Boundary terms in a cluster bound for the t–J model on the trimerized chain at n = 2/3

Spin-½ electrons move on an infinite one-dimensional lattice with sites A, B and C in each cell, and the operators c are projected so that no site is doubly occupied. Each cell's bonds, with the far end's cell offset in brackets, are of two types:
  α (in trimers): A–B, B–C, with t = 1, J = 1
  β (between trimers): C–A(1), with t = 0.5, J = 0.25
Each site has two bonds.

  H = Σ_bonds [−t T_ij + J(S_i·S_j − (1/4) n_i n_j)],

with T_ij = Σ_σ (c†_iσ c_jσ + h.c.), n_i = n_i↑ + n_i↓ and S_i the spin at i. There are n = 2/3 electrons per site, or 2 per cell, and e is the ground-state energy per site.

Take the cluster A0 B0 C0 A1 B1, with sites numbered 1 to 5 in that order. Sites are named by position, so B1 is site B of cell 1. Which equalities between the means of equivalent operators raise its lower bound on e most, starting from equal weights?

Bounds are rounded outwards (lower ones down, upper ones up). Gaps and percentages come from the printed numbers.

Averaging a ground state over the lattice's symmetries keeps its energy and gives equivalent terms equal means. The equivalent sites are A ~ C. So if a cluster operator h has the same total coefficient, for each type of term, as one cell of H − μ Σ n_i, then 3e − 2μ = ⟨h⟩, which is at least the lowest level λ of h over all sectors of particle number and Sᶻ. Each bound has its own best μ, and a cluster's means refer to a mixture of the lowest states of h with the right density. The cluster has the bonds α 12 23 45, β 34. Equal weights give
  h = −(2/3)(T_12 + T_23 + T_45) − 0.5 T_34 + (2/3)(S_1·S_2 + S_2·S_3 + S_4·S_5) − (1/6)(n_1 n_2 + n_2 n_3 + n_4 n_5) + 0.25 S_3·S_4 − 0.0625 n_3 n_4 − μ[(2/3)(n_1 + n_3 + n_4) + 0.5(n_2 + n_5)],
and e ≥ −0.72019 at μ ≈ −0.03. The largest sector has 30 states. Some of the means that should agree are (uncertified)
  T_12 0.609, T_23 0.585, T_45 0.623;
  S_1·S_2 −0.270, S_2·S_3 −0.215, S_4·S_5 −0.247;
  n_1 n_2 0.378, n_2 n_3 0.358, n_4 n_5 0.355;
  n_1 0.680, n_3 0.638, n_4 0.643.

Upper bounds come from trial states. Uncorrelated sites, filled at random, have energy −1/12. A Fermi sea with one fixed spin direction on each site (hardly any net spin) gives e ≤ −0.49510. Matrix-product states of bond dimension 16 and 40 give e ≤ −0.70214 and −0.70217. A gap is the distance from a lower bound to −0.70217, relative to the energy −1/12 + 0.70217 ≈ 0.61884 gained over the uncorrelated sites.

If operators F and G are equivalent in the lattice, a multiple of F − G may be added to h, and the best one forces ⟨F⟩ = ⟨G⟩. We write S_ij = ½ c†_i σ c_j + h.c. (σ being the Pauli matrices). For the five types of operator whose means disagree most, among simple ones on up to three orbitals, imposing just the most violated relation gives
  n_4 T_35 − n_3 T_24, with mean 0.149: e ≥ −0.71793;
  T_35 − T_24, with mean 0.124: e ≥ −0.71877;
  S_2·S_34 − S_5·S_34, with mean 0.094: e ≥ −0.71817;
  n_2 T_35 − n_5 T_24, with mean 0.092: e ≥ −0.71912;
  S_4·S_23 − S_3·S_45, with mean 0.073: e ≥ −0.71838.
Each step below makes such trials and keeps the best, reoptimizing all coefficients. An arrow is a translation, and ~ another symmetry.
step | F | G | their sites | ⟨F⟩, ⟨G⟩ before | both after | lower bound | its rise as a share of the starting gap
1 | n_4 T_35 | n_3 T_24 | A1 C0 B1 ~ C0 B0 A1 | 0.179, 0.030 | 0.073 | −0.71793 | 13%
2 | n_5 T_34 | n_2 T_34 | B1 C0 A1 ~ B0 C0 A1 | 0.383, 0.349 | 0.359 | −0.71756 | 2.1%
3 | S_4·S_5 | S_1·S_2 | A1 B1 → A0 B0 | −0.227, −0.269 | −0.247 | −0.71713 | 2.4%
4 | T_12 | T_45 | A0 B0 → A1 B1 | 0.632, 0.597 | 0.616 | −0.71617 | 5.3%
5 | n_3 T_45 | n_4 T_23 | C0 A1 B1 ~ A1 B0 C0 | 0.456, 0.434 | 0.444 | −0.71612 | 0.3%
6 | n_1 | n_3 | A0 ~ C0 | 0.661, 0.652 | 0.655 | −0.71607 | 0.3%
7 | S_2·S_4 | S_3·S_5 | B0 A1 ~ C0 B1 | −0.031, −0.039 | −0.034 | −0.71601 | 0.3%
8 | S_1·S_23 | S_3·S_12 | A0 B0 C0 ~ C0 A0 B0 | −0.395, −0.398 | −0.398 | −0.71593 | 0.4%

Steps 1, 2, 5, 7 and 8 bring in operators that h did not contain. Rounded to three decimals, the final certificate, at μ = −0.024, adds to h
  0.083(n_4 T_35 − n_3 T_24) + 0.087(n_5 T_34 − n_2 T_34) + 0.233(S_4·S_5 − S_1·S_2) + 0.144(T_12 − T_45) − 0.007(n_3 T_45 − n_4 T_23) + 0.095(n_1 − n_3) + 0.076(S_2·S_4 − S_3·S_5) + 0.147(S_1·S_23 − S_3·S_12).
With 0, 1, 2, … electrons the lowest levels are about 0.00, −1.09, −1.87, −2.100, −2.100, −1.74. The proved minimum gives e ≥ [−2.09979 − 0.024 × 2]/3 = −0.71593.

Optimizing the weights of H's terms imposes 9 relations and gives −0.71598. Whole families add to that:
family | more relations | lower bound | share of that gap closed
+ S_k·S_ij | 7 | −0.71582 | 1.2%
+ n_k S_i·S_j | 7 | −0.71583 | 1.1%
+ n_k T_ij | 7 | −0.71592 | 0.4%
+ n_i n_j | 1 | −0.71596 | 0.1%
+ n_k n_i n_j | 2 | −0.71596 | 0.1%
+ S_i·S_j | 1 | −0.71596 | 0.1%
+ the families on up to two orbitals together | 3 | −0.71593 | 0.4%
+ the families on up to three orbitals together | 26 | −0.71579 | 1.4%
The single families' largest mismatches at the optimized weights are S_2·S_45 0.011 against S_5·S_23 0.008; n_1 S_2·S_3 −0.039 against n_3 S_1·S_2 −0.041; n_3 T_24 0.101 against n_4 T_35 0.099; n_2 n_4 0.438 against n_3 n_5 0.436; n_2 n_4 n_5 0.236 against n_2 n_3 n_5 0.234; S_2·S_4 −0.033 against S_3·S_5 −0.036.
The family T_ij, with one relation, gains next to nothing alone and has no row. The last row took <0.1 s from a warm start, and the eight chosen relations reach 97% of its gain over their starting point.

The gap 0.01362 of the best bound splits among the terms of H by the difference of their uncertified means:
term | coefficient per site | mean in the bound | in the best trial state | part of the gap
T_ij on α bonds | −2/3 | 0.6089 | 0.6269 | −0.0120
S_i·S_j on α bonds | 2/3 | −0.2465 | −0.2464 | 0.0001
n_i n_j on α bonds | −1/6 | 0.3638 | 0.3530 | 0.0018
T_ij on β bonds | −1/6 | 0.4253 | 0.2981 | 0.0212
S_i·S_j on β bonds | 1/12 | −0.0724 | −0.0341 | 0.0032
n_i n_j on β bonds | −1/48 | 0.3825 | 0.4149 | −0.0007

Result: −0.71579 ≤ e ≤ −0.70217, a gap of 2.2%. The lower bound comes from adding the families on up to three orbitals together, by a separate certificate that is not shown. The best mean-field energy found, −0.49510, is too high by 0.20707 to 0.22069.